Certified bond orders and spin densities of a C₁₀H₁₀ non-Kekulé diradical with one hexagon in the Hubbard model

The molecule is C₁₀H₁₀, with the SMILES [CH2]c1cccc([CH2])c1C=C. Its 10 carbons, numbered in that order, have one π orbital each, and the 10 bonds are 1–2–…–7, 8–9–10, 2–8 and 6–8. The Hamiltonian is H = −t Σ hᵢⱼ + U Σ nᵢ↑nᵢ↓, where hᵢⱼ = Σσ (c†ᵢσ cⱼσ + h.c.) hops along a bond. Here t = 1 and U = 4, so energies are in units of t.

Consider the lowest state of this finite lattice model with 10 π electrons and total spin S = Sᶻ = 1, or the equal mixture if there are several. We bound its expectation values of 12 local operators X, such as h₉,₁₀, Sᶻ₁, n₁↑n₁↓ and S₉·S₁₀. A bond's order is ⟨hᵢⱼ⟩/2.

Bounds are rounded outwards (lower ones down, upper ones up, after a tiny safety margin that can shift even round values). Ratios and percentages come from the printed numbers.

The Hückel levels are ±2.288, ±1.414 (twice), ±0.874 and 0 (twice), so 10 free electrons leave an open shell, with two in the two orbitals at 0. A Lanczos vector of spin 1 over 44,100 determinants shows that the lowest triplet has ⟨H⟩ ≤ −5.5689, against −4.6260 for the best determinant found, a correlation energy of 0.9429. So that triplet's ⟨X⟩ lies between the least and greatest values over all moments that obey its ceiling on ⟨H⟩, make ⟨A†B⟩ a positive semidefinite matrix, and have ⟨A†Z⟩ = 0 for Z = Σnᵢ − 10 and the total Sᶻ − 1 and S⁺. They are also invariant under particle–hole conjugation and the symmetry (1↔7, 2↔6, 3↔5). A and B run over 1, cᵢσ, nᵢ, nᵢ↑nᵢ↓, cᵢ↑cᵢ↓ and the spins Sᵢ and the families below, together with adjoints, spin-rotated images and i ↔ j.

level | added | moments | ⟨H⟩ ≥ | room under the ceiling | room/correlation energy | seconds for all X
1 | nᵢ↓cᵢ↑ on the 10 atoms | 305 | −6.2592 | 0.6903 | 73% | 2.4
2 | Sᶻᵢcⱼ↑ + S⁻ᵢcⱼ↓ on the 10 bonds | 577 | −5.8442 | 0.2753 | 29% | 7.2
3 | Sᶻᵢcₖ↑ + S⁻ᵢcₖ↓ on the 13 pairs i, k two bonds apart; nᵢcⱼ↑ on the 10 bonds | 1745 | −5.7369 | 0.1680 | 18% | 81
4 | stationarity conditions, ⟨[H, A†B]⟩ = 0, true of any eigenstate, for A and B of the form cᵢ↑ or nᵢ↓cᵢ↑ | 1816 | −5.7357 | 0.1668 | 18% | 93

Each end of each interval on ⟨X⟩ has its own verified certificate.

X | free electrons | level 1 | level 2 | level 3 | level 4 | symmetry-averaged trial state
h₁₂ | 1.340 | [0.08, 1.66] | [0.35, 1.45] | [0.486, 1.354] | [0.586, 1.253] | 0.978
h₂₃ | 1.023 | [0.15, 1.56] | [0.41, 1.35] | [0.510, 1.249] | [0.586, 1.168] | 0.856
h₂₈ | 0.949 | [0.12, 1.32] | [0.36, 1.21] | [0.472, 1.146] | [0.538, 1.087] | 0.829
h₈₉ | 1.023 | [−0.20, 1.76] | [0.13, 1.52] | [0.242, 1.369] | [0.350, 1.265] | 0.755
h₉,₁₀ | 1.656 | [−0.19, 1.93] | [0.31, 1.78] | [0.555, 1.698] | [0.677, 1.598] | 1.257
h₉,₁₀ − h₈₉ | 0.633 | [−1.60, 1.83] | [−0.99, 1.46] | [−0.654, 1.297] | [−0.480, 1.146] | 0.502
Sᶻ₁ | 0.250 | [−0.24, 0.50] | [−0.02, 0.49] | [0.088, 0.468] | [0.107, 0.456] | 0.341
Sᶻ₂ | 0.000 | [−0.29, 0.34] | [−0.27, 0.19] | [−0.263, 0.110] | [−0.242, 0.075] | −0.133
n₁↑n₁↓ | 0.187 | [0.000, 0.170] | [0.010, 0.121] | [0.017, 0.107] | [0.030, 0.093] | 0.057
n₂↑n₂↓ | 0.250 | [0.03, 0.25] | [0.065, 0.187] | [0.078, 0.175] | [0.085, 0.169] | 0.126
S₈·S₉ | −0.098 | [−0.72, 0.72] | [−0.58, 0.13] | [−0.491, 0.066] | [−0.465, 0.056] | −0.190
S₉·S₁₀ | −0.257 | [−0.75, 0.75] | [−0.69, 0.03] | [−0.665, −0.138] | [−0.613, −0.146] | −0.513

Level 1 proves that the interaction lowers ⟨n₁↑n₁↓⟩. No level proves that bond 9–10 has a higher order than 8–9, that the interaction lowers ⟨S₉·S₁₀⟩ or that the spin density on atom 2 is negative, as in the trial state. Subtracting level 4's intervals of h₉,₁₀ and h₈₉ would give [−0.588, 1.248], 1.13 times as wide as bounding the difference itself. Stationarity narrows the intervals by 6% for S₈·S₉ up to 30% for n₁↑n₁↓.

A worse trial state raises the ceiling. At level 3 the interval for h₈₉ then grows like this:

ceiling raised by | room | interval | width/√room
0 | 0.1680 | [0.242, 1.369] | 2.7
0.2 | 0.3680 | [−0.006, 1.589] | 2.6
0.5 | 0.6680 | [−0.254, 1.777] | 2.5
3 | 3.1680 | [−1.464, 2.001] | 1.9

From the first row to the third, the width goes as the room to the power 0.43.